The one-dimensional soft-Coulomb model of H₅⁺

Four electrons on a continuous line repel by w(r) = 1/√(r² + 0.25), in atomic units. Fixed nuclei of charges 1, 1, 1, 1 and 1 at x = −5, −2.5, 0.5, 2 and 5 attract each with v(x) = −1/√((x + 5)² + 0.25) − 1/√((x + 2.5)² + 0.25) − 1/√((x − 0.5)² + 0.25) − 1/√((x − 2)² + 0.25) − 1/√((x − 5)² + 0.25). E is the lowest singlet, and E′ the second singlet. Nuclear repulsion is not included.

Bounds, including those on v, orbital energies and Onsager's cost, are rounded outwards (lower ones down, upper ones up). Gaps come from the printed numbers.

Cutting the line at ±11 with Neumann conditions can only lower E, and v ≥ −0.510 outside. With one, two, three or four electrons out there, their repulsion dropped and the rest bounded as below, the energy is at least −6.567 − 0.510 = −7.077, −4.915 − 2 × 0.510 = −5.935, −2.822 − 3 × 0.510 = −4.352 or −4 × 0.510 = −2.040. So a lower bound for |x| < 11 holds on the whole line, up to −7.077.

At the nuclei, v(−5) = −2 − 1/√6.5 − 1/√30.5 − 1/√49.25 − 1/√100.25 = −2.816, v(−2.5) = −1/√6.5 − 2 − 1/√9.25 − 1/√20.5 − 1/√56.5 = −3.075, v(0.5) = −1/√30.5 − 1/√9.25 − 2 − 1/√2.5 − 1/√20.5 = −3.363, v(2) = −1/√49.25 − 1/√20.5 − 1/√2.5 − 2 − 1/√9.25 = −3.325 and v(5) = −1/√100.25 − 1/√56.5 − 1/√20.5 − 1/√9.25 − 2 = −2.783. Inside the cuts, orbitals 1 to 5 have energies of at least −2.822, −2.357, −2.139, −1.981, −1.891. Dropping w gives E ≥ −2 × 2.822 − 2 × 2.357 = −10.358.

Onsager: w is positive definite, so the four electrons with countercharges 0.6, 0.7, 0.7, 0.7 and 0.5 at −5, −2.5, 0.5, 2 and 5 have energy ≥ 0, self-terms included. In place of their repulsion, v becomes −0.4/√((x + 5)² + 0.25) − 0.3/√((x + 2.5)² + 0.25) − 0.3/√((x − 0.5)² + 0.25) − 0.3/√((x − 2)² + 0.25) − 0.5/√((x − 5)² + 0.25), at a cost of ½(4 + 0.6² + 0.7² + 0.7² + 0.7² + 0.5²)w(0) + 0.49w(1.5) + 0.42w(2.5) + 0.84w(3) + 0.84w(4.5) + 0.42w(5.5) + 0.42w(7) + 0.35w(7.5) + 0.3w(10) ≤ 7.229. The new levels inside the cuts give E ≥ −2 × 0.868 − 2 × 0.758 − 7.229 = −10.481, worse than dropping w.

A preliminary trial state gives E ≤ −7.79. Bazley's inequality w ≥ P[P(w + c)⁻¹P]⁻¹P − c holds for any projection P and shift c > 0. If P keeps the orbital products with energy under the cutoff −7.79 + 6c, all others stay at or above −7.79, and a finite matrix gives the bound. Projected singly, the pairs in the orbitals (1,1,2,2), even or odd under exchange, would trade means for harmonic means:
pair | number | ⟨w⟩ | 1/⟨1/(w + 0.1)⟩ − 0.1
(1,1) even | 1 | 1.122 | 0.890
(1,2) odd | 3 | 0.342 − 0.037 ≈ 0.305 | 0.267
(1,2) even | 1 | 0.342 + 0.037 ≈ 0.379 | 0.285
(2,2) even | 1 | 0.938 | 0.622
First order is about −10.358 + 1.122 + 3 × 0.305 + 0.379 + 0.938 ≈ −7.004. The cutoff −7.19 keeps 269 singlets and gives −7.841. The best trial state's main configurations in the first eight orbitals have these uncertified weights.
orbitals | energy | in that matrix's lowest state | in the best trial state
(1,1,2,4) | −2 × 2.822 − 2.357 − 1.981 = −9.982 | 0.2756 | 0.2332
(1,2,2,3) | −2.822 − 2 × 2.357 − 2.139 = −9.675 | 0.0605 | 0.0790
(1,1,2,2) | −2 × 2.822 − 2 × 2.357 = −10.358 | 0.0785 | 0.0778
(1,2,4,4) | −2.822 − 2.357 − 2 × 1.981 = −9.141 | 0.0636 | 0.0724
(1,2,2,4) | −2.822 − 2 × 2.357 − 1.981 = −9.517 | 0.0554 | 0.0714
(1,1,3,5) | −2 × 2.822 − 2.139 − 1.891 = −9.674 | 0.0547 | 0.0444
(1,2,2,5) | −2.822 − 2 × 2.357 − 1.891 = −9.427 | 0.0308 | 0.0433
all others | – | 0.3809 | 0.3785

Rayleigh–Ritz with walls at ±11 gives upper bounds, and gaps are relative to w's effect, 2.54.
c | cutoff | Neumann states | lower | upper | gap | time
0.1 | −7.19 | 269 | −7.841 | −7.815 | 1.0% | 0.19 s
0.3 | −5.99 | 805 | −7.831 | −7.820 | 0.43% | 0.74 s
With fewer states, Neumann cuts at ±6 give −8.098 inside but only −8.253 outside, and walls there give −7.540. Neumann cuts at ±8 give −7.837 inside and −7.372 outside, and walls there give −7.816. Altogether −7.831 ≤ E ≤ −7.820.

The same method encloses the other state.
state | bound without w (inside the cuts) | main orbitals and weight | lower | upper | minus E
second singlet | −10.140 | (1,2,3,4), 17% | −7.7738 | −7.7640 | [0.0462, 0.0670]

Moving the five nuclei gives:
spacings | nuclear repulsion | that plus E | E′ − E
1.5, 2, 0.5, 2 | 4.7191 | [−5.303, −5.269] | [0.179, 0.254]
2, 2.5, 1, 2.5 | 3.4224 | [−5.318, −5.296] | [0.084, 0.131]
2.5, 3, 1.5, 3 | 2.6805 | [−5.151, −5.139] | [0.0462, 0.0670]
3, 3.5, 2, 3.5 | 2.2067 | [−5.0002, −4.9958] | [0.0180, 0.0276]
4, 4.5, 3, 4.5 | 1.6347 | [−4.82935, −4.82845] | [0.00117, 0.00377]